The transverse-field Ising model on an 8-site fragment of the body-centred cubic lattice, at Γ = 1

With Pauli matrices on 8 sites, H = C − Γ Σ Xᵢ and C = Σ J ZᵢZⱼ over 12 bonds:
J = 1 on 1–2, 1–3, 1–4, 2–5, 2–6, 2–7, 3–5, 3–7, 4–6, 4–7, 6–8, 7–8
Bound the lowest energy E₀.

Bounds are rounded outwards (lower ones down, upper ones up), and the values g(b) are rounded down before they are summed. Errors come from the printed bounds.

C is least, −12, in 2 configurations, such as {1,5,6,7} down. So −12 − 8×1 = −20 ≤ E₀ ≤ −12. Give each site half of its bonds' energy, of size at most ½Σ|J|. Xᵢ anticommutes with that, so E₀ ≥ −2×√(1² + 1²) − 4×√(1² + 1.5²) − 2×√(1² + 2²) ≥ −14.512.

No off-diagonal element is positive, so E₀ ≥ min Hψ/ψ over configurations, for any ψ > 0 (Barta). Take ψ = r^(C/2) with r = 0.68. If flipping site i raises C by 2bᵢ, then Hψ/ψ = Σ g(bᵢ) with g(b) = −b/2 − 0.68ᵇ, which is at least −2.214 at b = 4, −1.815 at 3, −1.463 at 2, −1.18 at 1, −1 at 0, −0.971 at −1, −1.163 at −2, −1.681 at −3, −2.677 at −4. The worst configuration at each value of C:
C | configurations | down spins of the worst | Hψ/ψ
−12 | 2 | {1,5,6,7} | 2g(4) + 4g(3) + 2g(2) ≥ −14.614
−8 | 4 | {2,3,4} | g(4) + 3g(3) + 2g(2) + g(1) + g(−2) ≥ −12.928
−6 | 12 | {1,5,7} | g(4) + 2g(3) + 2g(2) + g(1) + g(0) + g(−3) ≥ −12.631
−4 | 22 | {1,5,6} | 2g(3) + 2g(2) + 2g(1) + g(0) + g(−4) ≥ −12.593
−2 | 52 | {2,3} | g(4) + g(3) + g(2) + g(1) + g(0) + g(−1) + g(−2) + g(−3) ≥ −11.487
0 | 72 | {3,4} | 2g(3) + g(1) + 2g(0) + g(−1) + g(−2) + g(−4) ≥ −11.621
2 | 52 | {1,5} | g(3) + g(2) + g(1) + g(0) + g(−1) + g(−2) + g(−3) + g(−4) ≥ −11.95
4 | 22 | {2} | g(4) + g(0) + 2g(−1) + 2g(−2) + 2g(−3) ≥ −10.844
6 | 12 | {3} | g(3) + g(0) + g(−1) + 2g(−2) + 2g(−3) + g(−4) ≥ −12.151
8 | 4 | {5} | g(2) + g(−1) + 2g(−2) + 3g(−3) + g(−4) ≥ −12.48
12 | 2 | {} | 2g(−2) + 4g(−3) + 2g(−4) ≥ −14.404
So Barta's bound is E₀ ≥ −14.614.

The eigenvector certifies −13.42852 ≤ E₀ ≤ −13.42851. It has mean X ≈ 0.36, and weight ≈ 0.76 on the 2 minima of C. Optimized Barta and Rayleigh bounds, with sizes counted after symmetry, and errors from that upper end relative to the 1.42851 that it gains below −12:
  log ψ ∝ C (1 parameter): −14.594 (82%) and −13.201 (16%)
  a weight per bond (7 parameters): −14.426 (70%) and −13.216 (15%)
  + ZᵢZⱼ at distance 2 (13 parameters): −13.635 (14%) and −13.360 (4.8%)
  + all ZᵢZⱼ (16 parameters): −13.568 (9.8%) and −13.373 (3.9%)
  + any function of each bᵢ (20 parameters): −13.465 (2.6%) and −13.4191 (0.66%)
Minimizing ⟨H⟩ subject only to ⟨O†O⟩ ≥ 0 needs no enumeration. It gives −13.649 (15%; 52 moments) with O spanned by 1 and single Paulis, −13.649 (15%; 106 moments) with bond ZZ too and −13.446 (1.2%; 561 moments, 0.2 s) with all bond strings.

The two simple lower bounds at other fields, each retuned:
Γ | anticommutation ≥ | r | Barta ≥ | E₀ ≤
0.25 | −12.18 | 0.46 | −12.23 | −12.08
3 | −26.96 | 0.8526 | −26.98 | −25.15
10 | −80.95 | 0.9514 | −80.96 | −80.30